The scattering parameter of the potential r e^(−r²) in the d wave, bounded by its Born series

In the continuum in three dimensions, H = −∇² + g v(r) (ħ = 1, mass ½), with v(r) = r e^(−r²). At zero energy and ℓ = 2 the radial function R approaches r² − a/r³. How tightly do N Born terms confine a at g = 80 and g = −20, and what changes with ℓ = 3?

Bounds are rounded outwards (lower ones down, upper ones up), as is the limit on the eigenvalues x, but coefficients in formulas go to the nearest. Percentages, except shares of μ, come from the printed numbers.

In the Born series a = m₀g − m₁g² + m₂g³ − …, each order inserts v and the zero-energy Green function min(r, s)²/(5 max(r, s)³) once more. Piecewise Taylor polynomials enclose these nested integrals in 0.2 s:

m₀ = ∫ r⁶ v dr/5 = 3/5 = 0.6
m₁ ≈ 0.01264242, m₂ ≈ 0.0004076186, m₃ ≈ 0.00001465709, m₄ ≈ 5.464007×10⁻⁷, m₅ ≈ 2.064122×10⁻⁸, m₆ ≈ 7.837712×10⁻¹⁰

These are moments of a positive measure μ on the eigenvalues x of the Birman–Schwinger kernel K = √v (−∇²)⁻¹ √v, and a = ∫ g dμ/(1 + gx). Here Tr K = √π/20 ≈ 0.088623 and Tr K² ≈ 0.0018223, which exceeds each x², so 0 < x < 1/23. For g > −23, Jensen's inequality for dμ shows that 0.600000g/(1 + 0.0210707g) is below a for repulsion and above it for attraction. For x dμ it gives a ≤ 0.600000g − 0.0126424g²/(1 + 0.0322421g). For (1 − 23x)dμ, whose mean is (m₁ − 23m₂)/(m₀ − 23m₁) ≈ 0.0105658, it gives a ≥ 0.408493g/(1 + 0.0105658g) + 0.191507g/(1 + g/23). With m₀m₂ − m₁² ≈ 0.000084740, m₀m₃ − m₁m₂ ≈ 3.6410×10⁻⁶ and m₁m₃ − m₂² ≈ 1.9148×10⁻⁸, the two-point Gauss rule sharpens the first formula to (0.600000g + 0.0131373g²)/(1 + 0.0429662g + 0.000225963g²). Decimals are shown rounded, while these formulas, the Born sums and the bounds use unrounded ones. The tables use such rules for N moments, fixing nodes at the ends of the range as needed (Radau, Lobatto), and gaps are relative to a as found by direct integration.

At g = 80 the series diverges, its radius being below m₀/m₁ ≈ 47.46:
N | Born sum | lower | upper | gap
1 | 48.00 | 10.7 | 48.0 | 163%
2 | −32.91 | 17.8 | 30.0 | 53%
3 | 175.8 | 21.1 | 25.4 | 19%
4 | −424.6 | 22.44 | 24.0 | 6.8%
5 | 1366 | 22.66 | 23.10 | 1.9%
6 | −4045 | 22.925 | 23.041 | 0.51%
7 | 12390 | 22.933 | 22.9542 | 0.092%
Direct integration (uncertified) gives 22.9494, so the upper bound has 67% of the slack at N = 4.

At g = −20 the sector has no bound state, since 20 < 23:
N | Born sum | lower | upper | gap
1 | −12.00 | −92.0 | −12.0 | 267%
2 | −17.06 | −50.8 | −20.7 | 101%
3 | −20.32 | −39.8 | −26.2 | 45%
4 | −22.66 | −35.5 | −29.19 | 21%
5 | −24.41 | −32.2 | −29.82 | 7.9%
6 | −25.73 | −30.44 | −29.9322 | 1.7%
7 | −26.74 | −29.994 | −29.94116 | 0.18%
Direct integration (uncertified) gives −29.94194, so the four-term sum misses by 24% and the Gauss rule by 2.5%.

With ℓ = 3, R approaches r³ − a/r⁴:
m₀ = ∫ r⁸ v dr/7 = 12/7 ≈ 1.714286
m₁ ≈ 0.01399857, m₂ ≈ 0.0002238282, m₃ ≈ 4.344457×10⁻⁶
Now Tr K = √π/28 ≈ 0.063302 and Tr K² ≈ 0.00069149, so 0 < x < 1/38. For g > −38, 1.43583g/(1 + 0.00464596g) + 0.278455g/(1 + g/38) ≤ a ≤ 1.71429g − 0.0139986g²/(1 + 0.0159894g). At g = 80 that is 90.9 ≤ a ≤ 97.9, around the integrated 94.29, a gap of 7.4% instead of 19%. The Gauss rule (1.71429g + 0.0253955g²)/(1 + 0.0229799g + 0.0000570834g²) gives a ≥ 93.53. Numerically, the largest x is 1/45.18 instead of 1/26.25, and its share of μ 21% instead of 43%.